The fourth electron miniband of an InGaAs-based superlattice with seven layers in 20.2 nm

At zero in-plane momentum, an electron's envelope u(z) has H = −(d/dz) p (d/dz) + V, with p = (38.1/m) meV nm² for a relative mass m. These model layers repeat without end:

layer | material | d (nm) | V (meV) | m
1 | In0.52Al0.48As | 2 | 520 | 0.075
2 | In0.53Ga0.47As | 4 | 0 | 0.043
3 | InP | 1.2 | 240 | 0.08
4 | In0.52Al0.48As | 1.5 | 520 | 0.075
5 | In0.53Ga0.47As | 6 | 0 | 0.043
6 | In0.52Al0.48As | 1.5 | 520 | 0.075
7 | In0.53Ga0.47As | 4 | 0 | 0.043

Enclose miniband 4 for all Bloch vectors, in meV.

All bounds are rounded outwards (lower ones down, upper ones up). Widths, gaps and percentages come from the printed bounds.

A free (Neumann) cut lets u jump, so it can only lower the levels. A hard (Dirichlet) one forces u = 0, and can only raise them. Neither leaves any dependence on the Bloch vector. Cutting all seven interfaces leaves boxes with levels V + p(jπ/d)², from j = 0 if free and j = 1 if hard. Here p ≈ 508.00, 886.047, 476.25, 508.00, 886.047, 508.00, 886.047 and pπ²/d² ≈ 1253.4, 546.56, 3264.2, 2228.3, 242.91, 2228.3, 546.56. Rounded outwards, the free levels start 0, 0, 0, 240, 242 and the hard ones 243, 547, 547, 972, 1774.

Cutting through the middles of layers 1, 4 and 6 leaves three wells.

between layers | lowest free levels ≥ | lowest hard levels ≤
1 and 4 | 116.1, 455.1 | 161.2, 689.7
4 and 6 | 71.8, 325.7, 807.1 | 131.3, 540.0, 1255.4
6 and 1 | 118.5, 534.0 | 218.0, 925.8

Sorted, these put miniband 4 in [325.7, 540.0] and miniband 5 above 455.1, which doesn't separate them.

Each level is certified by a count. A layer's solution with end values u and w gives ⟨H − E⟩ = a(u² + w²) − 2buw, where q = √(|E − V|/p), a = pq cot qd and b = pq/sin qd (hyperbolic if E < V). Adding these forms gives an exact Schur complement, a cyclic matrix in which neighbouring interfaces couple by −b (the last by +b if u is antiperiodic). So the levels below E number Σ ⌊qd/π⌋, over layers with E > V, plus that matrix's negative pivots (Wittrick–Williams).

By Floquet theory the bottom of miniband 4 is the fourth antiperiodic level. At E = 387.6, with p and q unrounded in the later columns:

layer | E − V | q | qd | a | b
1 | −132.4 | 0.5105 | 1.021 | 336.68 | 214.70
2 | 387.6 | 0.6614 | 2.646 | −1083.01 | 1231.39
3 | 147.6 | 0.5567 | 0.668 | 336.00 | 428.01
4 | −132.4 | 0.5105 | 0.766 | 402.42 | 307.70
5 | 387.6 | 0.6614 | 3.968 | 539.41 | −796.49
6 | −132.4 | 0.5105 | 0.766 | 402.42 | 307.70
7 | 387.6 | 0.6614 | 2.646 | −1083.01 | 1231.39

From the interface before layer 1, the diagonal is −746.33, −746.33, −747.01, 738.42, 941.83, 941.83, −680.59 and the corner entry 1231.39. These rounded entries have pivots −746, −685, 1468, 614, 788, 136, 5.3, of the same signs as the exact ones, so the count is 1 + 2 = 3 and the bottom is above 387.6.

The top of miniband 4 is the fourth periodic level. At E = 402.5:

layer | E − V | q | qd | a | b
1 | −117.5 | 0.4809 | 0.962 | 327.89 | 218.68
2 | 402.5 | 0.6740 | 2.696 | −1250.21 | 1385.52
3 | 162.5 | 0.5841 | 0.701 | 329.64 | 431.34
4 | −117.5 | 0.4809 | 0.721 | 395.47 | 310.98
5 | 402.5 | 0.6740 | 4.044 | 471.61 | −760.95
6 | −117.5 | 0.4809 | 0.721 | 395.47 | 310.98
7 | 402.5 | 0.6740 | 2.696 | −1250.21 | 1385.52

From the interface before layer 1, the diagonal is −922.32, −922.32, −920.57, 725.11, 867.08, 867.08, −854.74 and the corner entry −1385.52. These rounded entries have pivots −922, −870, 1285, 580, 700, 40.4, −7.5, of the same signs as the exact ones, so the count is 1 + 3 = 4 and the top is below 402.5.

Bisecting on the same count gives the levels for each choice of cut:

cut at | bottom ≥ | top ≤ | excess over the last row's width | time
every interface | 240 | 972 | 4853% | –
every barrier | 325.7 | 540.0 | 1350% | 0.7 s
middle of layer 1 only | 387.66 | 402.76 | 2.2% | 0.1 s on average
middle of layer 2 only | 191 | 516 | 2099% | –
middle of layer 3 only | 372.3 | 410.2 | 156% | –
middle of layer 4 only | 368.2 | 459.0 | 514% | –
middle of layer 5 only | 182 | 410 | 1443% | –
middle of layer 6 only | 356.0 | 440.8 | 474% | –
middle of layer 7 only | 179 | 525 | 2241% | –
no cut | 387.68 | 402.46 | – | 0.1 s

The free cut in layer 6 loses about 32 at the bottom. Adding γu² just after it and subtracting γu² just before it changes nothing in the uncut crystal, but makes the bound 377.80 at γ = −180, 387.67 at γ = −350 and 282.19 at γ = −700 meV nm. These γ are chosen from the uncut crystal's edge state, as about half, once and twice its p(du/dz)/u ≈ −351 there.

With no cut, the bottom is also at most 387.69 and the top at least 402.45, so the width lies in [14.76, 14.78]. Miniband 3 ends in [178.54, 178.55], so the gap below lies in [209.13, 209.15]. Miniband 5 starts in [532.80, 532.81], so the gap above lies in [130.34, 130.36].